The vertical singlet–triplet gap of tropone, by partitioning

Tropone, C₇H₆O, is the planar ring C(O)–CH–CH–CH–CH–CH–CH, numbered 1 to 7 in that order, with O8 on C1. The ring atoms lie on a circle in the yz plane, with z pointing from its centre to C1 and numbers increasing from +z towards +y, and outside bonds are radial. Its bonds, and their symmetric copies, are C1–C2 = 1.47, C2–C3 = 1.37, C3–C4 = 1.43, C4–C5 = 1.37, C1–O8 = 1.24 and C–H = 1.09 Å. Ĥ is the Coulomb Hamiltonian of 8 π electrons (48 more are frozen) in 8 orbitals: π₁² π₂² π₃² π₄² of Hartree–Fock (RHF) in cc-pVDZ, and the 4 virtual π combinations closest to the STO-3G space. Its rounded integrals define a finite-basis problem, not the continuum one. Energies are in mEh, with totals counted from E(RHF) = −343.411 Eh. The Fock levels are π₁ −544 (31% on C1), π₂ −470 (24% each on C4 and C5), π₃ −402 (27% each on C3 and C6), π₄ −313, π₅ 132 (23% each on C2 and C7), π₆ 164 (27% on C1), π₇ 397 (26% each on C4 and C5) and π₈ 412 (34% on C1). Percentages are uncertified weights of orbitals on atoms and, below, of vectors in excitations i → a of the RHF determinant (only the largest are listed). The active orbitals are then relaxed to minimize the mean energy of the two states below (CASSCF), and keep their names.

Bound G = E(triplet) − E(singlet) between the lowest states of each spin in these orbitals (labels in C₂v), from growing sets of perturbatively selected configurations. Bounds are rounded outwards. Widths are taken from the printed bounds; other table entries, intermediate steps and diagnostics use unrounded values.

As an exception, the bounds on G come from the printed bounds on the two energies. The Ritz bound U is rounded up.

Each set starts from the heaviest configuration in its spin's lowest state, as found by an untimed diagonalization. The kept configurations give a Ritz bound U, with residual r. Replacing Ĥ's block among the others by anything smaller gives a lower bound, as a small Schur complement. Two choices are a flat floor q, and a scaled diagonal U + κ(D − U), with D each configuration's mean energy. The best q and κ are found from that whole block, and proved by Cholesky factorizations. For small r, the scaled bound is usually about U − e₂/κ, where e₂ = Σr²/(D − U) is the second-order correction.

The singlet (900 ¹A₁ states) starts from RHF's occupations. Its largest second-order terms are 9.10 (π₃ π₄ → π₅ π₆), 6.44 (π₄² → π₆²) and 6.41 (π₄² → π₅²). With a residual norm of 281.53 and q = 73, the flat bound is 38.79 − √(34.21² + 281.53²) ≈ −244.9.
kept | ms | U | ‖r‖ | q | flat bound | e₂ | κ | scaled bound | state that limits κ
1 | 280 | 4.6 | 282 | 73 | −244.9 | 96.4 | 0.12 | −228.7 | 21% π₃ → π₅
5 | 300 | −15.6 | 270 | 121 | −231.3 | 76.7 | 0.24 | −197.2 | 26% π₃ → π₅
21 | 290 | −55.6 | 223 | 151 | −212.1 | 44.8 | 0.35 | −162.8 | 24% π₃ → π₅
67 | 290 | −97.4 | 127 | 228 | −157.8 | 10.4 | 0.44 | −124.5 | 2.5% π₁ π₃² π₄ → π₅² π₆²
177 | 310 | −105.5 | 95.0 | 480 | −124.4 | 5.02 | 0.51 | −116.9 | 5.2% π₃ π₄² → π₅² π₇
406 | 570 | −110.5 | 47.5 | 512 | −115.0 | 1.11 | 0.63 | −112.5 | 2.4% π₁ π₂ π₃ π₄² → π₅² π₆ π₇ π₈
With 177 kept, the scaled bound is 5.0 under the uncertified −111.875, and the flat one 13. Plain U − e₂ is no bound: with 1 kept it gives −91.8, above that −111.875.

The triplet (1192 ³B₂ states) starts from π₄ → π₅. Left outside is a state that is 37% π₂ → π₅, too low for a useful κ. With a residual norm of 280.67 and q = 82, the flat bound is 96.20 − √(14.20² + 280.67²) ≈ −184.9.
kept | ms | U | ‖r‖ | q | flat bound | e₂ | κ | scaled bound | state that limits κ
1 | 300 | 110.4 | 281 | 82 | −184.9 | – | – | – | 37% π₂ → π₅
6 | 630 | 94.3 | 275 | 144 | −161.5 | 101 | 0.10 | −147.0 | 33% π₃ π₄ → π₅²
27 | 590 | 51.7 | 245 | 219 | −139.4 | 62.8 | 0.29 | −99.0 | 16% π₁ → π₅
81 | 570 | 9.9 | 179 | 296 | −92.3 | 27.0 | 0.41 | −55.9 | 9.7% π₁ π₃ → π₆²
223 | 620 | −13.0 | 120 | 493 | −47.5 | 9.50 | 0.49 | −35.6 | 7.8% π₁ π₃ → π₆²
536 | 1100 | −22.2 | 69.2 | 622 | −31.1 | 2.68 | 0.60 | −27.3 | 5.6% π₁ π₂² π₄ → π₅² π₆ π₇
With 223 kept, the scaled bound is 10 under the uncertified −25.508, and the flat one 22. Plain U − e₂ is no bound: with 6 kept it gives −6.7, above that −25.508. Ignoring the signs outside the kept 223, as Gershgorin's discs do, would cut κ from 0.49 to −0.92.

Factorizations show that no other symmetry of either spin in this space falls below its bound. Row by row, with the better lower bound, G lies in [−189.5, 339.1], [−131.4, 291.5], [−43.4, 214.5], [41.5, 134.4], [69.9, 103.9] and [83.2, 90.3]. The last is [2.26, 2.46] eV, with a width of 8.2% of the uncertified |G| = 86.37 mEh. In this space the singlet is lower, as row 4 is the first to show.